Ground-state bootstrap of a Kerr oscillator with one- and two-photon driving

A bosonic mode a has, with no cut-off on the number of quanta,
  H = 0.25a†³a³ + 0.5a†²a² − a†a − 0.25(a† + a) + 0.25(a†² + a²) + 0.1(a†³a + a†a³).
Bound its lowest eigenvalue E₀ on both sides.

Bounds, including derived ones, are rounded outwards (lower ones down, upper ones up). Widths and growth factors come from the printed numbers, and keep two significant digits.

Means are taken in a ground state, averaged over complex conjugation, so they are real. The equation of motion is
  [a, H] = 0.75a†²a³ + 0.3a†²a + a†a² + 0.1a³ + 0.5a† − a − 0.25
For y(m, n) = ⟨a†ᵐaⁿ⟩, stationarity is the recursion
  0.75(m − n) y(m + 2, n + 2) + 0.1(m − 3n) y(m + 2, n) + 0.25(m − n)(3m + 3n + 1) y(m + 1, n + 1) + 0.1(3m − n) y(m, n + 2) − 0.1n(3n + 2) y(m + 1, n − 1) + 0.25(m − n)(m² + mn + n² − m − n − 4) y(m, n) + 0.1m(3m + 2) y(m − 1, n + 1) + 0.25n y(m, n − 1) − 0.25m y(m − 1, n) − 0.05n(n − 1)(2n + 1) y(m, n − 2) + 0.05m(m − 1)(2m + 1) y(m − 2, n) = 0
Some of its first cases, as ⟨[O, H]⟩ = 0, are
  O = a: 0.75⟨a†²a³⟩ + 0.1⟨a³⟩ + 1.3⟨a†a²⟩ − 0.5⟨a⟩ − 0.25 = 0
  O = a²: 1.5⟨a†²a⁴⟩ + 0.2⟨a⁴⟩ + 3.5⟨a†a³⟩ + 0.6⟨a†²a²⟩ − ⟨a²⟩ + 1.6⟨a†a⟩ − 0.5⟨a⟩ + 0.5 = 0
  O = a†a²: 0.75⟨a†³a⁴⟩ − 0.1⟨a†a⁴⟩ + 3⟨a†²a³⟩ − 0.5⟨a³⟩ + 1.6⟨a†a²⟩ + 0.25⟨a²⟩ − 0.5⟨a†a⟩ + 0.5⟨a⟩ = 0
  O = a³: 2.25⟨a†²a⁵⟩ + 0.3⟨a⁵⟩ + 7.5⟨a†a⁴⟩ + 0.9⟨a†²a³⟩ + 1.5⟨a³⟩ + 3.3⟨a†a²⟩ − 0.75⟨a²⟩ + 2.1⟨a⟩ = 0
No operator lowers the ground energy, so ⟨O†[H, O]⟩ ≥ 0:
  O = a: −0.75⟨a†³a³⟩ − 0.4⟨a†a³⟩ − ⟨a†²a²⟩ − 0.5⟨a²⟩ + ⟨a†a⟩ + 0.25⟨a⟩ ≥ 0
  O = a†: 0.75⟨a†³a³⟩ + 0.4⟨a†a³⟩ + 3.25⟨a†²a²⟩ + 1.1⟨a²⟩ + ⟨a†a⟩ − 0.25⟨a⟩ − 1 ≥ 0
  O = a†a: −0.4⟨a†a³⟩ − ⟨a²⟩ + 0.25⟨a⟩ ≥ 0
  O = a²: −1.5⟨a†⁴a⁴⟩ − 0.8⟨a†²a⁴⟩ − 3.5⟨a†³a³⟩ − 1.6⟨a†a³⟩ + ⟨a†²a²⟩ + 0.5⟨a†a²⟩ − 0.5⟨a²⟩ ≥ 0
  O = a†²: 1.5⟨a†⁴a⁴⟩ + 0.8⟨a†²a⁴⟩ + 15.5⟨a†³a³⟩ + 5.6⟨a†a³⟩ + 38⟨a†²a²⟩ − 0.5⟨a†a²⟩ + 7.3⟨a²⟩ + 17⟨a†a⟩ − ⟨a⟩ − 2 ≥ 0

For a short certificate, H equals −1.71 + v†Gv, where the positive pivots of G's Gaussian elimination show that it is a sum of squares:
  v = (a³, a², a†a, a, a†, 1), G = [0.25, 0, 0, 0.178, 0, 0.016; 0, 0.084, −0.078, −0.0752, −0.016, 0.237; 0, −0.078, 0.416, 0.0928, −0.0176, −0.81; 0.178, −0.0752, 0.0928, 0.19663, 0.013, −0.242; 0, −0.016, −0.0176, 0.013, 0.00737, 0.0096; 0.016, 0.237, −0.81, −0.242, 0.0096, 1.70263], pivots ≈ 0.25, 0.084, 0.34, 0.0010, 5.6×10⁻⁴, 0.017
So E₀ ≥ −1.71.

By themselves, squares O†O with O above degree 3 add nothing, since their leading terms can't cancel. They count in the rows that impose both ⟨O†O⟩ ≥ 0 and ⟨O†[H, O]⟩ ≥ 0. The table has the least and greatest ⟨H⟩ that the constraints allow, for all O up to a degree, from exactly checked semidefinite duals. The width between them is relative to 0.540, the best upper bound's gain over the best coherent state, whose energy is about −0.999.

constraints | free moments | lower | upper | width | seconds
squares only | 15 | −1.5464 | none | — | 0.02
both, degree 3 | 17 | −1.5464 | −1.259 | 0.53 | 0.06
both, degree 4 | 22 | −1.539088 | −1.426 | 0.21 | 0.1
both, degree 5 | 27 | −1.539062635 | −1.539062634 | 1.9×10⁻⁹ | 0.2

A trial state with 70 oscillator states gives E₀ ≤ −1.539062634. With constraints left out at degree 4, each bound's distance from the opposite end of the best interval, [−1.539062635, −1.539062634], grows by the factor in brackets:

restriction | lower | upper
O above degree 3 only annihilates | −1.5462 (×280) | −1.259 (×2.5)
O above degree 3 has at most one creation operator | −1.5461 (×280) | −1.288 (×2.2)
⟨O†[H, O]⟩ ≥ 0 only to degree 3, stationarity kept | −1.53926 (×7.8) | −1.299 (×2.1)
⟨O†O⟩ only to degree 3 | −1.5458 (×270) | −1.389 (×1.3)

With ⟨H⟩ at most the trial state's energy, the constraints bound other means, beside uncertified values.

mean of | certified at degree 4 | an optimum with squares only
a†a | [1.6473, 1.6559] | 1.63
a†²a² | [1.435, 1.453] | 1.32
a† + a | [1.0365, 1.0413] | 0.93
a†² + a² | [−1.1903, −1.1823] | −1.19

The best coherent state, rounded to a = 0.2 − i, gives E₀ ≤ −0.997. On the Fock states |0⟩, |1⟩, |2⟩, |3⟩, |4⟩,
  H = [0, −0.25, 0.25√2, 0, 0; −0.25, −1, −0.25√2, 0.35√6, 0; 0.25√2, −0.25√2, −1, −0.25√3, 0.9√3; 0, 0.35√6, −0.25√3, 1.5, −0.5; 0, 0, 0.9√3, −0.5, 8],
and the vector (−0.1, 0.79, 1, −0.11, −0.17) gives E₀ ≤ −1.5324. The ratio ⟨a†²a²⟩/⟨a†a⟩² is in [0.523, 0.536], so the number distribution is narrower than Poisson's.